Energy bounds for the spin-1 Heisenberg chain with bonds from the substitution A → AAB, B → ABA

An infinite chain has spins Sₙ of length 1 (ħ = 1). A bond of type A adds Sₙ·Sₙ₊₁ to H, and one of type B adds 0.25 Sₙ·Sₙ₊₁. The letters are those of the infinite word that A → AAB, B → ABA generates. Bound the ground-state energy per site, e.

Bounds are rounded outwards (lower ones down, upper ones up). Gaps come from the printed bounds.

The word begins AABAABABAAABAABABAAABABA. The letter counts transform by [[2, 2], [1, 1]], with leading eigenvalue 3, so A and B have frequencies 2/3 and 1/3. Counting longer words in the substituted ones gives theirs likewise. Share each term equally among the windows of three spins that hold it. H is the sum of the windows' operators, so e is at least the mean of their lowest levels.

bonds | frequency | operator | lowest level
AA | 1/3 | 0.5 S₁·S₂ + 0.5 S₂·S₃ | −1.5
AB | 1/3 | 0.5 S₁·S₂ + 0.125 S₂·S₃ | −1.04373
BA | 1/3 | 0.125 S₁·S₂ + 0.5 S₂·S₃ | −1.04373

So e ≥ −1.1959.

On four spins equal shares give −1.2092. Shares may depend on the word, if they still add up along the chain. These optimized and rounded ones do better:

bonds | frequency | operator | lowest level
AAA | 1/9 | 0.3 S₁·S₂ + 0.4 S₂·S₃ + 0.3 S₃·S₄ | −1.5170
AAB | 2/9 | 0.3 S₁·S₂ + 0.7 S₂·S₃ + 0.15 S₃·S₄ | −1.7481
ABA | 1/3 | 0 | 0
BAA | 2/9 | 0.1 S₁·S₂ + 0.7 S₂·S₃ + 0.3 S₃·S₄ | −1.6852
BAB | 1/9 | 0.1 S₁·S₂ + S₂·S₃ + 0.15 S₃·S₄ | −2.0875

So e ≥ −1.1635.

On five spins equal shares give −1.1587. These optimized and rounded ones do better:

bonds | frequency | operator | lowest level
AAAB | 1/9 | 0.34 S₁·S₂ + 0.48 S₂·S₃ + 0.6 S₃·S₄ + 0.11 S₄·S₅ | −2.2492
AABA | 2/9 | 0.02 S₁·S₂ + 0.04 S₂·S₃ + 0.02 S₃·S₄ + 0.02 S₄·S₅ | −0.1461
ABAA | 2/9 | 0.02 S₁·S₂ + 0.02 S₂·S₃ + 0.04 S₃·S₄ + 0.02 S₄·S₅ | −0.1461
ABAB | 1/9 | 0.02 S₁·S₂ + 0.06 S₂·S₃ + 0.48 S₃·S₄ + 0.05 S₄·S₅ | −1.0225
BAAA | 1/9 | 0.1 S₁·S₂ + 0.6 S₂·S₃ + 0.48 S₃·S₄ + 0.34 S₄·S₅ | −2.2404
BAAB | 1/9 | 0.1 S₁·S₂ + 0.92 S₂·S₃ + 0.92 S₃·S₄ + 0.11 S₄·S₅ | −3.0086
BABA | 1/9 | 0.06 S₁·S₂ + 0.48 S₂·S₃ + 0.08 S₃·S₄ + 0.02 S₄·S₅ | −1.0399

So e ≥ −1.1273.

From above, cut the chain into blocks in symmetrized ground states, so that cut bonds average to zero. For example, open blocks have ground energies −2.000 for A, −0.500 for B, −4.646 for AAA, −3.387 for AAB, −4.044 for ABA and −2.323 for BAB. Optimized cuts give e ≤ −0.907 for blocks of up to 2 spins, −1.071 for 4, −1.088 for 6, −1.091 for 8 and −1.095 for 10. With up to six, the main blocks are ABAAA (30% of the spins), AABAA (22%) and AABA (18%). After 6 substitutions A and B become blocks of 729 and 729 spins that tile the chain with the frequencies of A and B. On them, matrix-product states of bond dimension 16 have energies of at most −802.923 and −804.233, so the mean energy over the mean length gives e ≤ −1.102.

In the optimized lower bounds below, each window may pass to the next any operator on their common spins, which can beat the shares printed above. A gap is the distance to −1.102, as a fraction of |e| ≈ 1.102.

spins | words | equal shares | gap | optimized | gap | time
3 | 3 | −1.1959 | 8.5% | −1.1959 | 8.5% | 0.1 s
4 | 5 | −1.2092 | 9.7% | −1.161 | 5.4% | 0.4 s
5 | 7 | −1.1587 | 5.1% | −1.127 | 2.3% | 1 s
6 | 9 | −1.162 | 5.4% | −1.125 | 2.1% | 5 s

Hence −1.125 ≤ e ≤ −1.102. The lower bound comes from the optimized windows of six spins in this table, by a separate certificate that is not printed.